Particular solutions in a convex pentagon

The vertices are A(0, 0), B(7, 0), C(5, 6), D(1, 3) and E(0, 2), anticlockwise. Enclose the lowest eigenvalues of the continuum −∇² with hard walls.

Bounds are rounded outwards (lower ones down, upper ones up), and the relative error ε is rounded up.

In polar coordinates about a corner, with θ = 0 on the next side and continuous across the polygon, write [ν] = J_ν(0.905r) sin νθ. If ν is a multiple of 180°/angle, this vanishes on both adjacent sides. The sum u of the terms below solves −∇²u = 0.905²u exactly, and is fitted to be small on the walls. Every fit starts from an accurate finite-element estimate of the level.

corner | angle | terms | r, θ at (3.5, 2) | value there
A | 90° | 0.03[2] + 0.17[4] | 4.031, 29.7° | 0.0451
B | 71.57° | 0.07[2.515] | 4.031, 41.8° | 0.0308
C | 71.57° | 2.04[2.515] | 4.272, 32.6° | 0.9108
D | 171.87° | −0.01[1.047] + 0.65[2.095] + 0.24[3.142] | 2.693, 113.2° | −0.2341
E | 135° | 0.21[4/3] − 0.49[8/3] | 3.500, 90.0° | 0.2445

side | u at its midpoint, corner by corner | proved bound on its size along the side
AB | 0.120 − 0.077 − 0.022 = 0.021 | 0.033
BC | 0.051 − 0.062 + 0.022 = 0.011 | 0.026
CD | −0.044 + 0.006 + 0.059 = 0.021 | 0.022
DE | −0.0020 − 0.0085 + 0.0178 = 0.0073 | 0.016
EA | −0.004 − 0.125 + 0.155 = 0.026 | 0.028

On the disc of radius 2 about (3.5, 2), the angular mean of u is 0.997 J₀(0.905r), whose square integrates to 0.997²π×2²(J₀² + J₁²), with J₀ = 0.334 and J₁ = 0.582 at the rim. So ‖u‖ ≥ 2.37. Then ε = (wall maximum)√area/‖u‖ ≤ 0.033√26.5/2.37 ≤ 0.072, and Moler–Payne puts a level between 0.905²/(1 ± ε), in [0.764, 0.883]. It is λ₁, since finite elements prove λ₂ ≥ 1.70. Longer sums, with the wavenumber refitted, give:

terms | relative error ε | lower | upper | time
16 | 0.027 | 0.803 | 0.848 | 0.1 s
24 | 0.00021 | 0.82560 | 0.82595 | 0.2 s
32 | 2.2×10⁻⁵ | 0.825755 | 0.825793 | 0.3 s
40 | 1.5×10⁻⁶ | 0.8257726 | 0.8257752 | 0.3 s
48 | 1.6×10⁻⁷ | 0.82577376 | 0.82577403 | 0.3 s

With one corner left out and all 32 terms placed at the others, ε is 0.0085 without E (ν = 4/3), 0.0079 without D (ν = 1.047), 0.00057 without B (ν = 2.515), 0.00037 without C (ν = 2.515) and 0.00019 without A (ν = 2).

Higher levels are enclosed in the same way, and numbered by finite-element bounds on their neighbours.

level | the one before ≤ | the next ≥ | ε, 48 terms | enclosure
2 | 0.826 | 2.16 | 1.4×10⁻⁶ | 1.7218812 to 1.7218861
3 | 1.73 | 2.95 | 2.0×10⁻⁷ | 2.18475423 to 2.18475512
4 | 2.19 | 3.51 | 3.7×10⁻⁶ | 3.004159 to 3.004183